A moment bootstrap for the t–J model on a two-dimensional net with four-rings, hexagons and three sites per cell at n = 4/9

Spin-½ electrons move on an infinite two-dimensional lattice with sites A, B and C in each cell, and the operators c are projected so that no site is doubly occupied. Each cell's bonds, with the far end's cell offset in brackets, are of two types:
  α: A–B, A–C, A–B(1,0), A–C(1,0)
  β: A–A(1,1)
Coordination numbers are 6 for A, and 2 for B and C.

  H = Σ_bonds [−t T_ij + J(S_i·S_j − (1/4) n_i n_j)],

with T_ij = Σ_σ (c†_iσ c_jσ + h.c.), n_i = n_i↑ + n_i↓ and S_i the spin at i. Here t = 1 and J = 2. There are n = 4/9 electrons per site, or 4/3 per cell, and e is the ground-state energy per site. Which families of operators raise the lower bound on e most?

Bounds on e are rounded outwards (lower ones down, upper ones up). Gaps and percentages come from the rounded bounds.

For any operators O_a, the matrix ⟨O_a† O_b⟩ is positive semidefinite. The expectation values (moments) of a ground state averaged over the symmetries of H obey this. So the least energy of all symmetric moments that do, and that have the given density, is a lower bound, which a sum of squares certifies. Sites are named by position, so B10 is site B of cell (1,0). The equations of motion
  [c↑(A11), H] = −[c↑(A00) + c↑(B11) + c↑(C11) + c↑(B21) + c↑(C21) + c↑(A22)] − 0.5 [n(A00) + n(B11) + n(C11) + n(B21) + n(C21) + n(A22)] c↑(A11) + ([S(A00) + S(B11) + S(C11) + S(B21) + S(C21) + S(A22)]·σ c(A11))↑ + 0.5 n(A11) [c↑(A00) + c↑(B11) + c↑(C11) + c↑(B21) + c↑(C21) + c↑(A22)] − (S(A11)·σ [c(A00) + c(B11) + c(C11) + c(B21) + c(C21) + c(A22)])↑,
  [c↑(B10), H] = −[c↑(A00) + c↑(A10)] − 0.5 [n(A00) + n(A10)] c↑(B10) + ([S(A00) + S(A10)]·σ c(B10))↑ + 0.5 n(B10) [c↑(A00) + c↑(A10)] − (S(B10)·σ [c(A00) + c(A10)])↑
suggest which O to try, with σ the Pauli matrices.

Positive density matrices on single bonds, kept throughout, give e ≥ −1.7351. At that optimum the amplitudes g = ⟨c†_i↑ c_j↑⟩ around site A have Σg² = 4 × 0.202² + 2 × 0.032² ≈ 0.165, within Pauli's limit ⟨n↑⟩(1 − ⟨n↑⟩) = 0.387 × 0.613 ≈ 0.237. Operators are taken from windows: those of radius 0 to 4, counted in bonds, around the sites A00 A11 hold 2, 12, 26, 48 and 74 sites. Taking as O every c_i and c†_i in the largest window gives −1.6936. That optimum has Σg² = 4 × 0.158² + 2 × 0.001² ≈ 0.100. The site is empty, spin up or spin down with probabilities 0.232, 0.384 and 0.384, and Cauchy–Schwarz limits Σg² to 0.232 × 0.384 ≈ 0.089, so no state has these moments. With windows of radius 0, 1, 2, 3 and 4 this bound is −1.7351, −1.7118, −1.6984, −1.6955 and −1.6936.

Upper bounds come from trial states. Uncorrelated sites, filled at random, have energy −40/243. A Fermi sea with one fixed spin direction on each site in a doubled cell (a net spin of 0.06 per site, densities that differ by up to 0.55 on equivalent sites) gives e ≤ −0.8350. Separate strips holding 14/15 of the bonds, in matrix-product states of bond dimension 120, give e ≤ −1.0737. A gap is the distance from a lower bound to −1.0737, relative to the energy −40/243 + 1.0737 ≈ 0.9091 gained over the uncorrelated sites.

Each round now tries every remaining family and keeps the best. One-site operators fill the window of radius 2, and the others that of radius 1, which has 11 bonds. Here a pair i, j is a bond; a triple i, j, k is any three connected sites; ñ_i = n_i − 2/3. Adjoints and all spin components are included. The 5-site ρ is the density matrix of the sites A00 A01 A11 B11 C11. A ground state also has ⟨[H, O]⟩ = 0, which is tried for number-conserving O of low degree whose equation needs no new moments. Trials above a size limit were skipped. Each entry is the rise of the rounded lower bound, in percent of the distance 0.6199 from −1.6936 to the upper bound, and 0 stands for anything under 0.05.
family | new moments at first | round 1 | round 2 | round 3 | round 4 | round 5 | round 6
{n_i, S_i, c†_i c_j} | 150 | 15.7 | 1.0 | 1.1 | 0 | 0.2 | 0.2
c_i c_j | 22 | 0 | 0 | 0 | 0 | 0 | 0
ñ_i c_j | 162 | 6.8 | 3.1 | 2.2 | kept | kept | kept
S_i c_j | 186 | 52.5 | kept | kept | kept | kept | kept
S_i S_j | 28 | 15.4 | 0 | 0 | 0 | 0 | 0
ñ_i ñ_j c_k | 974 | 3.0 | 0.5 | not tried | not tried | not tried | not tried
c_i c_j c_k | 373 | 0 | 0 | 0 | 0.8 | kept | kept
5-site ρ | 308 | 42.1 | 10.8 | kept | kept | kept | kept
⟨[H, O]⟩ = 0 | 0 | no equations | no equations | no equations | 0.2 | 0.2 | kept
Once ñ_i c_j is in, the gain from c_i c_j c_k grows from 0% to 0.8%. Most of what 5-site ρ offered in round 1 is also supplied by S_i c_j. Most of what S_i S_j offered in round 1 is also supplied by S_i c_j.

In the ladder each row adds to those above it. The last columns are some uncertified means at one optimum. Sums and limits use their unrounded values.
added | moments | largest matrix | seconds for this solve alone | lower bound | gap | T_ij on α | S_i·S_j on α | n_i n_j on α | T_ij on β | S_i·S_j on β | Σg² | its Cauchy–Schwarz limit
bonds only | 8 | 2 | <0.1 | −1.7351 | 73% | 0.808 | −0.040 | 0.053 | 0.126 | −0.532 | 0.165 | 0.088
c_i | 110 | 74 | 0.1 | −1.6936 | 68% | 0.634 | −0.095 | 0.126 | 0.002 | −0.575 | 0.100 | 0.089
S_i c_j | 296 | 96 | 0.5 | −1.3681 | 32% | 0.471 | −0.121 | 0.196 | 0.166 | −0.209 | 0.059 | 0.105
5-site ρ | 587 | 96 | 0.8 | −1.3011 | 25% | 0.460 | −0.103 | 0.196 | 0.185 | −0.192 | 0.057 | 0.105
ñ_i c_j | 762 | 118 | 1 | −1.2874 | 24% | 0.464 | −0.100 | 0.185 | 0.187 | −0.195 | 0.058 | 0.102
c_i c_j c_k | 1047 | 118 | 2 | −1.2825 | 23% | 0.469 | −0.098 | 0.186 | 0.188 | −0.186 | 0.059 | 0.103
⟨[H, O]⟩ = 0 | 1047 | 118 | 4 | −1.2810 | 23% | 0.471 | −0.098 | 0.184 | 0.182 | −0.183 | 0.060 | 0.104
{n_i, S_i, c†_i c_j} | 1155 | 118 | 4 | −1.2800 | 23% | 0.469 | −0.099 | 0.185 | 0.190 | −0.181 | 0.059 | 0.104
all the others at once | 2199 | 208 | 17 | −1.2667 | 21% | 0.464 | −0.095 | 0.189 | 0.209 | −0.173 | 0.059 | 0.105

From the bound −1.2800 after round 6, leaving out S_i c_j costs 0.1123; c_i costs 0.1012; 5-site ρ costs 0.0402; ñ_i c_j costs 0.0105; c_i c_j c_k costs 0.0058; ⟨[H, O]⟩ = 0 costs 0.0014; {n_i, S_i, c†_i c_j} costs 0.0010.

The gap 0.1930 of the best bound splits among the terms of H by the difference of their uncertified means:
term | coefficient per site | mean in the bound | in the best trial state | part of the gap
T_ij on α bonds | −4/3 | 0.464 | 0.428 | 0.048
S_i·S_j on α bonds | 8/3 | −0.095 | −0.074 | 0.056
n_i n_j on α bonds | −2/3 | 0.189 | 0.190 | −0.001
T_ij on β bonds | −1/3 | 0.209 | 0.150 | 0.020
S_i·S_j on β bonds | 2/3 | −0.173 | −0.081 | 0.061
n_i n_j on β bonds | −1/6 | 0.502 | 0.447 | 0.009

Result: −1.2667 ≤ e ≤ −1.0737, a gap of 21%. The best mean-field energy found, −0.8350, is too high by 0.2387 to 0.4317.